Certifying the spin gap of a C₁₀H₁₀ hydrocarbon with one heptagon in the Hubbard model

The molecule is C₁₀H₁₀, with the SMILES C=CC=C1C=CC=CC=C1. Its 10 carbons, numbered in that order, have one π orbital each, and the 10 bonds are 1–2–…–10 and 4–10. The Hamiltonian is H = −t Σ hᵢⱼ + U Σ nᵢ↑nᵢ↓, where hᵢⱼ = Σσ (c†ᵢσ cⱼσ + h.c.) hops along a bond. Here t = 1 and U = 4, so energies are in units of t.

For 10 π electrons in this finite lattice model, E(S) is the lowest energy with total spin S. Which spin lies lowest, and by how much?

Bounds are rounded outwards (lower ones down, upper ones up). Gaps and ratios come from the rounded numbers.

The Hückel levels are −2.138, −1.618, −1.247, −1.142, −0.145, 0.445, 0.618, 1.369, 1.802 and 2.057, so 10 free electrons close a shell below a gap of 0.590. Atom by atom, the frontier orbitals are (0.57, 0.08, −0.56, −0.16, 0.27, 0.20, −0.24, −0.24, 0.20, 0.27) at −0.145 and (0, 0, 0, 0, 0.52, −0.23, −0.42, 0.42, 0.23, −0.52) at 0.445. The odd ring on atoms 4, 5, 6, 7, 8, 9 and 10 puts the graph outside Lieb's theorem. The table has the first four of the six possible spins.

S | multiplets | free electrons | E(S) ≤ (Lanczos vector)
0 | 19,404 | −12.58 | −5.648
1 | 29,700 | −11.99 | −5.433
2 | 12,375 | −10.23 | −4.498
3 | 1,925 | −7.61 | −3.355

The trial states suggest Δ = E(1) − E(0) ≈ 0.215, but a positive lower bound on Δ needs a lower bound on E(1) above −5.648. We minimize ⟨H⟩ over moments for which ⟨A†B⟩ is a positive semidefinite matrix, and verify the dual solution in interval arithmetic. The sector enters as ⟨A†Z⟩ = 0 for Z = Σnᵢ − 10 and the total Sᶻ − S and S⁺, which annihilate a multiplet's top state. Moments are averaged over the symmetry (5↔10, 6↔9, 7↔8). Rung 0 draws A and B from 1, cᵢσ, nᵢ, nᵢ↑nᵢ↓, cᵢ↑cᵢ↓ and the spins Sᵢ, and each later rung adds a family, all together with adjoints, spin-rotated images and i ↔ j.

rung | added | moments | seconds | E(0) ≥ | E(1) ≥ | Δ ≥ | Δ ≤
0 | – | 200 and 363 | 0.6 | −12.445 | −11.926 | −6.278 | 7.012
1 | nᵢ↓cᵢ↑ on the 10 atoms | 278 and 519 | 0.9 | −6.701 | −6.293 | −0.645 | 1.268
2 | Sᶻᵢcⱼ↑ + S⁻ᵢcⱼ↓ on the 10 bonds | 543 and 1068 | 2.9 | −6.106 | −5.845 | −0.197 | 0.673
3 | Sᶻᵢcₖ↑ + S⁻ᵢcₖ↓ on the 11 pairs i, k two bonds apart | 1000 and 2083 | 12 | −5.930 | −5.743 | −0.095 | 0.497
4 | c†ᵢσ cⱼσ′ and cᵢσ cⱼσ′ on the 10 bonds | 1266 and 2777 | 28 | −5.927 | −5.740 | −0.092 | 0.494
5 | nᵢcⱼ↑ on the 10 bonds | 1797 and 3866 | 63 | −5.919 | −5.720 | −0.072 | 0.486

No rung proves Δ > 0: the last leaves 0.287 between the bounds on E(1), which is 1.3 times the expected gap. The differences of each rung's two lower bounds, 0.408, 0.261, 0.187, 0.187 and 0.199 from rung 1 on, are only estimates. At rung 3, a rotation-invariant mixture with only ⟨S²⟩ ≥ 2 has 1000 moments and gives E(1) ≥ −5.935, a loss of 0.192. Keeping Sᶻ = 1 but dropping the condition on S⁺ gives −5.745, a loss of 0.002.

Some uncertified moments at rung 5, beside the symmetry-averaged trial states', are:

moment | S = 0, optimum | S = 0, trial | S = 1, optimum | S = 1, trial
⟨Sᶻ₁⟩ | 0.000 | 0.000 | 0.260 | 0.243
⟨Sᶻ₂⟩ | 0.000 | 0.000 | −0.070 | −0.121
⟨Sᶻ₃⟩ | 0.000 | 0.000 | 0.210 | 0.269
⟨Sᶻ₄⟩ | 0.000 | 0.000 | −0.018 | −0.149
⟨Sᶻ₅⟩ | 0.000 | 0.000 | 0.167 | 0.289
⟨Sᶻ₆⟩ | 0.000 | 0.000 | 0.037 | −0.051
⟨Sᶻ₇⟩ | 0.000 | 0.000 | 0.105 | 0.140
⟨h₁₂⟩ | 1.166 | 1.280 | 1.063 | 1.172
⟨h₂₃⟩ | 0.906 | 0.753 | 0.985 | 0.887
⟨h₃₄⟩ | 1.029 | 1.147 | 0.829 | 0.856
⟨h₄₅⟩ | 0.792 | 0.664 | 0.882 | 0.882
⟨h₅₆⟩ | 1.113 | 1.240 | 0.937 | 0.763
⟨h₆₇⟩ | 0.880 | 0.689 | 1.014 | 1.205
⟨h₇₈⟩ | 1.089 | 1.234 | 0.881 | 0.603
electrons per orbital at −0.145 | 1.322 | 1.425 | 1.075 | 1.002
electrons per orbital at 0.445 | 0.532 | 0.402 | 0.749 | 0.973
electrons per orbital at 0.618 | 0.444 | 0.512 | 0.524 | 0.402
electrons per orbital at 1.369 | 0.225 | 0.246 | 0.240 | 0.258

For other values of U the first rungs give these lower bounds on Δ.

U | E(0) ≤ | E(1) ≤ | difference | rung 1 | rung 2 | rung 3
1 | −10.242 | −9.790 | 0.452 | 0.261 | 0.356 | 0.390
2 | −8.310 | −7.966 | 0.344 | −0.155 | 0.100 | 0.166
8 | −3.221 | −3.102 | 0.119 | −0.693 | −0.244 | −0.128
16 | −1.677 | −1.616 | 0.061 | −0.434 | −0.150 | −0.062